Is FMgBr linear or bent?

Let ρ be the departure of the F–Mg–Br angle of FMgBr from 180°, in radians, and model the bend as motion in a whole plane with radius ρ. In cm⁻¹,

H = −1.01∇² + V, V = 4052ρ² + 154ρ⁴.

V was fitted to MP2/def2-TZVPP energies along a relaxed scan to ρ = 0.8 (rms error 1 cm⁻¹), and K = 1.01 comes from the mass-weighted length of that path's inner part; the rounded numbers define H. Its levels E(n, ℓ) have n radial nodes and angular momentum ℓ. Bound γ = 1 − 4[E(0,1) − E(0,0)]/[E(1,0) − E(0,0)], which is −1 for a harmonic linear molecule and +1 for a rigidly bent one. All claims are about this model, not about experiment.

Bounds, including derived ones, are rounded outwards (lower ones down, upper ones up). Slacks come from the printed numbers.

V is lowest at 180°, with harmonic quantum 2√(1.01·4052) = 127.9. Put t = ρ². The uncertainty relation in sector ℓ is ⟨−∇²⟩⟨t⟩ ≥ (ℓ + 1)², so a line under V(t) gives a bound. V exceeds its tangent at t = b by 154(t − b)². For ℓ = 0, b = 0.02 gives −0.0616 + 2√(1.01·4058.16), so E(0,0) ≥ 127.981. For ℓ = 1, b = 0.03 gives −0.1386 + 4√(1.01·4061.24), so E(0,1) ≥ 256.044. For ℓ = 2, b = 0.05 gives −0.385 + 6√(1.01·4067.4), so E(0,2) ≥ 384.18.

From above, the radial function ρ^p exp(−kt) has ⟨tʲ⟩ = (p + 1)…(p + j)/(2k)ʲ and kinetic energy 2Kk(1 + ℓ²/p), or 2Kk at ℓ = 0. For ℓ = 0, p = 0 and k = 31.7 give kinetic energy 64.03400 and ⟨V⟩ = 63.91167 + 0.07663, so E(0,0) ≤ 128.0223. For ℓ = 1, p = 1 and k = 31.7 give kinetic energy 128.06800 and ⟨V⟩ = 127.82334 + 0.22988, so E(0,1) ≤ 256.1213. For ℓ = 2, p = 2 and k = 31.7 give kinetic energy 192.10200 and ⟨V⟩ = 191.73502 + 0.45975, so E(0,2) ≤ 384.2968.

Barta's bound, the least local energy Hψ/ψ of a nodeless radial function, can follow the shape of V. The function exp(−32.08866t)(1 + 1.54t)^0.26 has local energy

(128.021 + 394.536t + 288.944t² + 218.387t³ + 365.226t⁴)/(1 + 1.54t)²,

which dips to 128.02057 at t = 0 and 128.02055 at t = 0.031. The table gives its minimum, checked by Sturm's theorem, and each bound's slack, which is its distance to the opposite bound in the last row of the final table, relative to the zero-point energy 128.0.

ℓ | Barta's function | bound | slack | slack of the tangent | slack from above
0 | exp(−32.08866t)(1 + 1.54t)^0.26 | 128.0205 | 0.0014% | 0.032% | 1.6×10⁻⁵%
1 | ρ exp(−32.22563t)(1 + 1.2t)^0.44 | 256.1168 | 0.0034% | 0.060% | 0.00016%
2 | ρ² exp(−32.6821t)(1 + 0.65t)^1.5 | 384.2900 | 0.0049% | 0.091% | 0.00039%

E(1,0) has a node, so Barta's bound does not reach it. Write V = −0.843304 + 4074.792ρ² + 154(ρ² − 0.074)², and replace the square of R = ρ² − 0.074 by RPR ≤ R², where P projects on N states of the oscillator in front, as Bazley and Fox do. That lowers every level and leaves a finite matrix. With Ritz values from above, in N + 1 states:

N | E(0,0) | E(0,1) | E(0,2) | E(1,0) | γ | time
1 | [127.984, 128.023] | [256.044, 256.122] | [384.18, 384.30] | [384.10, 384.38] | [−1.0016, −0.9972] | 9 ms
2 | [128.02228, 128.02229] | [256.12109, 256.12110] | [384.29630, 384.29631] | [384.22, 384.38] | [−1.0000, −0.9987] | 10 ms
3 | [128.02228, 128.02229] | [256.12109, 256.12110] | [384.29630, 384.29631] | [384.37276, 384.37277] | [−0.998808, −0.998807] | 10 ms

So in this model FMgBr is close to the linear limit. E(1,0) − E(0,2), which is zero for an oscillator, lies in [0.076450, 0.076470]; first order in 154ρ⁴ gives 2·154·1.01/4052 = 0.0768.

Gaps and ratios use the printed bounds unless stated. Intermediate decimals and uncertified values are each rounded from full precision. The verdict uses the row N = 3.